Anisotropic chiral Rabi model: second level of a sector

A doublet (σz = ±1, σ₊ = σ₋† = |↑⟩⟨↓|) couples to untruncated oscillators a and b. In units of a's quantum,
H = a†a + 1.5b†b + 0.25σz + 1.5(aσ₊ + a†σ₋) + 0.6(b†σ₊ + bσ₋).
Enclose the second-lowest eigenvalue E among the states that H connects to |0,0,↓⟩ (no quanta in a, none in b).

Bounds are rounded outwards (lower ones down, upper ones up). Gaps come from the printed numbers.

aσ₊ annihilates |0,0,↓⟩, and b†σ₊ and a†σ₋ alternately generate |0,0,↓⟩, |0,1,↑⟩, |1,1,↓⟩, |1,2,↑⟩, |2,2,↓⟩, …. In this chain d(n) = ⟨n|H|n⟩ and β(n) = ⟨n−1|H|n⟩², counting sites from 0.
|j,j,↓⟩: d(2j) = j + 1.5j − 0.25 = 2.5j − 0.25, β(2j) = 2.25j.
|j,j+1,↑⟩: d(2j+1) = j + 1.5(j+1) + 0.25 = 2.5j + 1.75, β(2j+1) = 0.36(j+1).
Thus d = −0.25, 1.75, 2.25, 4.25, 4.75, 6.75, 7.25, 9.25, … and β = 0, 0.36, 2.25, 0.72, 4.5, 1.08, 6.75, 1.44, ….

For any weight q > 0, a link can lower the energy by at most qψ(n)² + (β/q)ψ(n−1)², by a completed square. So H ≥ diag R, with R(n) = d(n) − q(n) − β(n+1)/q(n+1) and q(0) = 0. For the tail, q(2j) = 1.5j and q(2j+1) = 1.5(j+1) give
R(2j) = 2.5j − 0.25 − 1.5j − 0.24 = j − 0.49,
R(2j+1) = 2.5j + 1.75 − 1.5(j+1) − 1.5 = j − 1.25.
Beyond site 6, R(n) ≥ R(7) = 1.75 ≥ x = 0.572, so there the pivots of H − x, eliminated inwards by p(n) = d(n) − x − β(n+1)/p(n+1), are at least q(n). From q(7) = 6, rounding down:
p(6): 6.678 − 1.44/6 → 6.438
p(5): 6.178 − 6.75/6.438 → 5.129
p(4): 4.178 − 1.08/5.129 → 3.967
p(3): 3.678 − 4.5/3.967 → 2.543
p(2): 1.678 − 0.72/2.543 → 1.394
p(1): 1.178 − 2.25/1.394 → −0.437
p(0): −0.822 + 0.36/0.437 → 0.001
With one negative pivot, Sylvester's law of inertia allows at most one level below x, so E ≥ 0.572.

Cutting the chain after site 6 can only raise each level (Ritz). At x = 0.574, rounding up:
p(6): 6.676 → 6.676
p(5): 6.176 − 6.75/6.676 → 5.165
p(4): 4.176 − 1.08/5.165 → 3.967
p(3): 3.676 − 4.5/3.967 → 2.542
p(2): 1.676 − 0.72/2.542 → 1.393
p(1): 1.176 − 2.25/1.393 → −0.439
p(0): −0.824 + 0.36/0.439 → −0.003
Two are negative, so E < 0.574.

Likewise, with more digits and enough sites to converge, for levels 1 to 3:
level | uncoupled | lower | upper
1 | −0.25 | −0.5098 | −0.5097
2 | 1.75 | 0.5730 | 0.5731
3 | 2.25 | 2.1639 | 2.1640
Levels 1 and 2 stay at least 1.08 apart.

Levels 1 to 3 have the mean spacing D ≈ 1.34. Each row is a separate certificate, whose pivots keep more digits than the worked ones.
last site kept | lower (pivots) | upper (chain cut there) | gap/D | time
1 | −0.25 (tail) | 1.92 | 1.6 | 3 ms
2 | −0.25 (tail) | 0.70 | 0.71 | 3 ms
3 | 0.553 | 0.610 | 0.043 | 4 ms
5 | 0.57278 | 0.57351 | 5.4e-4 | 3 ms
6 | 0.573050 | 0.573071 | 1.6e-5 | 3 ms
8 | 0.573055207 | 0.573055262 | 4.1e-8 | 4 ms
(tail): set by the least R further out.

The uncertified eigenvector's largest weights are 41% on |1,1,↓⟩, 35% on |0,1,↑⟩ and 19% on |0,0,↓⟩, with ⟨a†a⟩ ≈ 0.478, ⟨b†b⟩ ≈ 0.873 and ⟨σz⟩ ≈ −0.209.